Lower bounds from smaller clusters, for charges (−2, +3, +3, −2, −2) of masses (5, 1, 1, 1, 1) in a plane

Five point charges move in a continuous plane, with H = Σ pᵢ²/2mᵢ + Σᵢ<ⱼ qᵢqⱼ/rᵢⱼ and ħ = 1. Particles 1 to 5 have charges −2, +3, +3, −2, −2 and masses 5, 1, 1, 1, 1. E is the bottom of the spectrum, at zero total momentum, with identical particles symmetric in space. Labels such as 12 name groups of particles. Bound E by splitting H.

Bounds are rounded outwards (lower ones down, upper ones up). Gaps, and percentages of them, come from the printed numbers.

If H is split into pieces, E is at least the sum of their ground energies. An attraction −g/r with kinetic energy νk²/2, where the momentum k is conjugate to the separation, has the ground energy −2g²/ν. An isolated pair has ν = 1/mᵢ + 1/mⱼ:
attracting pairs | g | ν | energy alone
12, 13 | 6 | 1.2 | −60
24, 25, 34, 35 | 6 | 2 | −36

Drop the repulsions (14, 15, 23, 45) and divide each particle's kinetic energy equally among its attractions. Rounded down, the pairs get ν₁₂ = ν₁₃ = 13/30; ν₂₄ = ν₂₅ = ν₃₄ = ν₃₅ = 5/6, so E ≥ −2[2 × 36/(13/30) + 4 × 36/(5/6)] ≥ −677.91. Better, particle 1 gives 0.5 to 12 and 0.5 to 13; 2 gives 0.6 to 12, 0.2 to 24 and 0.2 to 25; 3 gives 0.6 to 13, 0.2 to 34 and 0.2 to 35; 4 gives 0.5 to 24 and 0.5 to 34; 5 gives 0.5 to 25 and 0.5 to 35. Then ν₁₂ = ν₁₃ = ν₂₄ = ν₂₅ = ν₃₄ = ν₃₅ = 0.7, and E ≥ −2[6 × 36/0.7] ≥ −617.15.

At zero total momentum p₁ can be eliminated, and any combination Σcₙpₙ with cⱼ − cᵢ = 1 (and c₁ = 0) is conjugate to the separation of i and j. A semidefinite program picks
k₁₂ = p₂ + 0.206p₃ + 0.374p₄ + 0.374p₅, ν₁₂ = 0.857
k₁₃ = 0.206p₂ + p₃ + 0.374p₄ + 0.374p₅, ν₁₃ = 0.857
k₂₄ = −0.353p₂ + 0.095p₃ + 0.647p₄ − 0.014p₅, ν₂₄ = 1.143
k₂₅ = −0.353p₂ + 0.095p₃ − 0.014p₄ + 0.647p₅, ν₂₅ = 1.143
k₃₄ = 0.095p₂ − 0.353p₃ + 0.647p₄ − 0.014p₅, ν₃₄ = 1.143
k₃₅ = 0.095p₂ − 0.353p₃ − 0.014p₄ + 0.647p₅, ν₃₅ = 1.143
To three decimals, Σνk² is 1.199p₂² + 1.199p₃² + 1.197p₄² + 1.197p₅² + 0.4p₂·p₃ + 0.4p₂·p₄ + 0.4p₂·p₅ + 0.4p₃·p₄ + 0.4p₃·p₅ + 0.397p₄·p₅, and twice the kinetic energy is 1.2p₂² + 1.2p₃² + 1.2p₄² + 1.2p₅² + 0.4p₂·p₃ + 0.4p₂·p₄ + 0.4p₂·p₅ + 0.4p₃·p₄ + 0.4p₃·p₅ + 0.4p₄·p₅. Unrounded, the latter minus the former is positive semidefinite. So E ≥ −2[2 × 36/0.857 + 4 × 36/1.143] ≥ −420.00.

A triple can also keep part of a repulsion. Each takes a positive part of the kinetic form, which fixes its three ν (rounded here, with their shares of the isolated values; the rest of each is spent in triples that lack that pair). Its energy is at least inf (hφ)/φ for its Hamiltonian h and any φ > 0 (Barta). Here log φ is a polynomial of 255 terms in compactified distances, and Bernstein expansions verify the infimum. With optimized shares:
123: potential −3.36/r₁₂ − 3.36/r₁₃ + 4.23/r₂₃, with ν₁₂ = 0.5326 (44%), ν₁₃ = 0.5326 (44%), ν₂₃ = 0.3081 (15%). Its pair 12 alone would have −42.39, and the triple is above −43.244.
124 (and likewise 125, 134, 135): potential −1.32/r₁₂ − 2.4/r₂₄ + 2/r₁₄, with ν₁₂ = 0.2631 (22%), ν₂₄ = 0.6330 (32%), ν₁₄ = 0.1193 (9.9%). Its pair 24 alone would have −18.20, and the triple is above −18.476.
245 (and likewise 345): potential −1.5/r₂₄ − 1.5/r₂₅ + 2/r₄₅, with ν₂₄ = 0.3569 (18%), ν₂₅ = 0.3569 (18%), ν₄₅ = 0.0749 (3.7%). Its pair 24 alone would have −12.61, and the triple is above −12.853.
234 (and likewise 235): potential −2.1/r₂₄ − 2.1/r₃₄ + 2.385/r₂₃, with ν₂₄ = 0.5924 (30%), ν₃₄ = 0.5924 (30%), ν₂₃ = 0.0385 (1.9%). Its pair 24 alone would have −14.89, and the triple is above −17.612.
So E ≥ −43.244 − 4 × 18.476 − 2 × 12.853 − 2 × 17.612 ≥ −178.08.

From above, 300 correlated Gaussians give E ≤ −128.11, in ball arithmetic. Relative to that energy:
pieces | E ≥ | gap | seconds
pairs, equal shares | −677.91 | 429% | –
pairs, tuned shares | −617.15 | 382% | –
pairs, mixed momenta | −420.00 | 228% | 0.03
triples | −178.08 | 39% | 170
Thus −178.08 ≤ E ≤ −128.11, from the row for triples. Triples close 83% of the gap that pairs leave.

The rest is uncertified. The triples' own trial energies add up to −175.84, so up to about 4.5% of their gap comes from bounding them, and the rest from the splitting. With the repulsions dropped, the best triples would give about −400. In the Gaussian state the repulsion is 58.9 (14, 15), 61.6 (23) and 23.4 (45), or 49% of the pairs' gap of 291.89. Each triple's mean in that state exceeds its bound. The last column is the loss, relative to |E|, of the best splitting without that triple and its copies.
triple | mean | excess, over all copies | loss without it
123 | −36.773 | 6.471 | 12%
124 (×4) | −13.267 | 20.836 | 49%
245 (×2) | −7.388 | 10.930 | 15%
234 (×2) | −11.749 | 11.726 | 22%

The relaxations' optimal ⟨1/r⟩, beside the Gaussian state's:
pairs | coupling | pairs' optimum | triples' optimum | Gaussians
12, 13 | −6 | 28.0 | 16 | 14.5
14, 15 | +4 | dropped | 5.6 | 7.36
23 | +9 | dropped | 5.0 | 6.84
24, 25, 34, 35 | −6 | 21.0 | 11 | 9.43
45 | +4 | dropped | 4.0 | 5.86